Ising model on the hyperoctagon lattice, with J₁, J₂, W and h

The infinite hyperoctagon lattice has sites (1,0,−1), (0,0,0), (−1,1,0), (0,−1,1), repeated with periods (2,2,2), (2,−2,2) and (−2,2,2), with metric R² = x² + y² + z². Each site has a spin σ = ±1, and H = Σ J σᵢσⱼ + Σ W σᵢσⱼσₖ − Σ h σᵢ, counting each pair once, with couplings labelled by symmetry class. W acts on every image of the equilateral triangle (1,0,−1), (−1,1,0), (0,−1,1) (1 per site).

class | R² | example | pairs per site
1 | 2 | (0,0,0) to (−1,1,0) | 3/2
2 | 6 | (2,1,−1) to (0,0,0) | 3

Bound the ground-state energy per site, E₀, for (J₁, J₂, W, h) = (−6, 3, −1, 1), (4, 2, 1, 10) and (3, 1, −1, 1).

With spatial averages M = ⟨σ⟩, C = ⟨σᵢσⱼ⟩ and T = ⟨σᵢσⱼσₖ⟩, the energy per site is E = (3/2)J₁C₁ + 3J₂C₂ + WT − hM. An inequality that holds in every state of a small cluster can be averaged over all the cluster's symmetry images. That makes it a linear constraint on these moments in any configuration, periodic or not. Below, a, b, c, … are the values on a cluster's sites, in order, and brackets give the classes of their pairs. Each step adds a constraint that the last optimum violates, and minimizes E again. The steps were picked from a wider search, with the final certificate known.

For (−6, 3, −1, 1), E = −M − 9C₁ + 9C₂ − T. Term by term, E ≥ −20 at the moments (M, C₁, C₂, T) = (1, 1, −1, 1).
On the pair a (2,1,−1), b (0,0,0) [in class 2], L₁ = ⟨(1−a)(1−b)⟩ = 1 − 2M + C₂ ≥ 0. It was −2 at the last optimum; now linear programming gives E ≥ −19 at (0, 1, −1, 1).
On the triangle a (1,0,−1), b (0,0,0), c (−1,1,0) [ab, bc in class 1; ac in 2], ⟨(a−b+c)²⟩ = 3 − 4C₁ + 2C₂ ≥ 1, as the sum is odd, so L₂ = 1 − 2C₁ + C₂ ≥ 0. It was −2; now E ≥ −10 at (0, 0, −1, 1).
On (1,0,−1), (−1,1,0), (0,−1,1) [all pairs in class 2], (a+b+c)² ≥ 1 gives L₃ = 1 + 3C₂ ≥ 0. It was −2; now E ≥ −22/3 at (1/3, 1/3, −1/3, 1).
On (1,0,−1), (−1,1,0), (0,−1,1) [all pairs in class 2; abc in T], L₄ = ⟨(1−a)(1−b)(1−c)⟩ = 1 − 3M + 3C₂ − T ≥ 0. It was −2; now E ≥ −20/3 at (−1/3, 1/3, −1/3, 1).
On the centred triangle a (1,0,−1), b (0,0,0), c (−1,1,0), d (0,−1,1) [ab, bc, bd in 1; ac, ad, cd in 2], ⟨(a−b+c+d+1)²⟩ = 5 + 4M − 6C₁ + 6C₂ ≥ 1, so L₅ = 2 + 2M − 3C₁ + 3C₂ ≥ 0. It was −2/3; now E ≥ −6 at (0, 1/3, −1/3, 0).
The certificate is E + 6 = 3L₂ + L₄ + L₅, in which no term is negative. From above, a search of periodic cells suggests σ = −1 only where x ≡ 0, 1 mod 4 (8-site cell). Per cell 4 of 12 and 16 of 24 pairs are antiparallel, which matches the optimum, so E₀ = −6.
Relative to the ordering energy (a uniformly random configuration’s energy minus this one’s), 6, the gap went 233%, 217%, 67%, 22%, 11%, 0, and dropping one constraint reopens it to 50% (L₂), 22% (L₄) or 11% (L₅). For general couplings the multipliers are (9W + 3h − 3J₁)/4 on L₂, (J₁ + 4J₂ + 7W + h)/4 on L₃, −W on L₄ and (−3W − h)/2 on L₅. Varying h alone, the proof holds for 1 ≤ h ≤ 3.

For (4, 2, 1, 10), E = −10M + 6C₁ + 6C₂ + T. With L₁ to L₅, E ≥ −37/3 at (1/3, −1, −1/3, −1).
On the sites of L₂, (a+b+c)² ≥ 1 gives L₆ = 1 + 2C₁ + C₂ ≥ 0. It was −4/3; now E ≥ −11 at (1, −1, 1, −1).
On (0,0,0), (−1,1,0) [in class 1], L₇ = ⟨(1−a)(1−b)⟩ = 1 − 2M + C₁ ≥ 0. It was −2; now E ≥ −25/3 at (1/3, −1/3, −1/3, −1).
On the sites of L₅, ⟨(a+b+c+d−1)²⟩ = 5 − 8M + 6C₁ + 6C₂ ≥ 1, so L₈ = 2 − 4M + 3C₁ + 3C₂ ≥ 0. It was −4/3; now E ≥ −6 at (1/2, 0, 0, −1).
On (1,0,−1), (−1,1,0), (0,−1,1), add these lines, whose means follow the arrows:
  −(a + b + c) → −3M
  −(ab + ac + bc) → −3C₂
  3abc → 3T
Over 2³ states the least sum is −3, so L₉ = 1 − M − C₂ + T ≥ 0. It was −1/2; now E ≥ −17/3 at (1/3, 1/9, −1/3, −1).
The certificate is E + 17/3 = (2/3)L₁ + 2L₈ + (2/3)L₉ + (1/3)(1 + T). Take σ = −1 only where z ≡ 0 mod 3 (12-site cell). Per cell 8 of 18 and 24 of 36 pairs are antiparallel, which matches the optimum, so E₀ = −17/3.
Relative to the ordering energy, 17/3, the gap went 118%, 94%, 47%, 5.9%, 0, and dropping one constraint reopens it to 47% (L₈) or 5.9% (L₉). Dropping just L₁ costs nothing. The simpler choice of σ = −1 only where x − z ≡ 0 mod 4 (4-site cell) has moments (1/2, 0, 0, −1/2), so the certificate's nonzero term is 1 + T = 1/2, and it lies (1/3)·(1/2) = 1/6 above the lower bound.

For (3, 1, −1, 1), E = −M + (9/2)C₁ + 3C₂ − T. With L₁ to L₉, E ≥ −33/10 at (1/5, −3/5, 1/5, 1).
On a cluster of 11 sites, optimized weights (not listed), checked on all 2¹¹ states, give L₁₀ = 55 − 53M + 78C₁ + 39C₂ − 7T ≥ 0. It was −8/5; now E ≥ −349/106 at (9/53, −31/53, 9/53, 1).
On the centred triangle a (1,0,−1), b (0,0,0), c (−1,1,0), d (0,−1,1), add:
  2b + a + c + d → 5M
  2(ab + bc + bd) → 6C₁
  ac + ad + cd → 3C₂
  −acd → −T
Over 2⁴ states the least sum is −3, so L₁₁ = 3 + 5M + 6C₁ + 3C₂ − T ≥ 0. It was −8/53; now E ≥ −383/118 at (11/59, −103/177, 11/59, 1).
The certificate is E + 383/118 = (1/4)L₄ + (2/59)L₁₀ + (73/236)L₁₁ + (12/59)(1 − T). Take σ = −1 only at (0,0,−4), (3,1,−4), (1,−1,−2), (2,2,−2), (5,3,−2), (5,0,−1), (−2,1,−1), (1,4,−1), (−8,0,0), (−4,0,0), (0,0,0), (3,1,0), (7,1,0), (−1,5,0), (0,−5,1), (3,−2,1), (−4,3,1), (0,3,1), (3,6,1), (0,7,1), (1,−1,2), (5,−1,2), (−6,2,2), (−2,2,2), (2,2,2), (2,−3,3), (−3,0,3), (6,1,3), (−2,5,3), (0,−4,4), (0,0,4), (3,1,4), (−1,−2,5), (−1,2,5), (2,−2,6), (2,2,6), (1,0,7), (0,3,9), (1,0,11), with periods (4,4,4), (8,0,−8), (0,8,−8) (96-site cell). Per cell 117 of 144 and 106 of 288 pairs are antiparallel, and the moments are (3/16, −5/8, 19/72, 43/48), so −383/118 ≤ E₀ ≤ −149/48. The gap, (1/4)·(1/3) + (2/59)·(1/3) + (73/236)·(1/12) + (12/59)·(5/48) = 401/2832, comes from L₄ = 1/3, L₁₀ = 1/3, L₁₁ = 1/12 and 1 − T = 5/48. The search did not close it.
Relative to the ordering energy, 149/48, the gap went 6.3%, 6.1%, 4.6%, and dropping one constraint widens it to 5.7% (L₄), 6.3% (L₁₀) or 6.1% (L₁₁). The simpler choice of σ = −1 only where 5x + 2y − z ≡ 0, 1, 8, 10 mod 12 (12-site cell) has moments (1/6, −2/3, 1/3, 5/6), so the certificate's nonzero terms are L₄ = 2/3, L₁₀ = 4/3 and 1 − T = 1/6, and it lies (1/4)·(2/3) + (2/59)·(4/3) + (12/59)·(1/6) = 29/118 above the lower bound.

The searches whose results were kept took 1 s.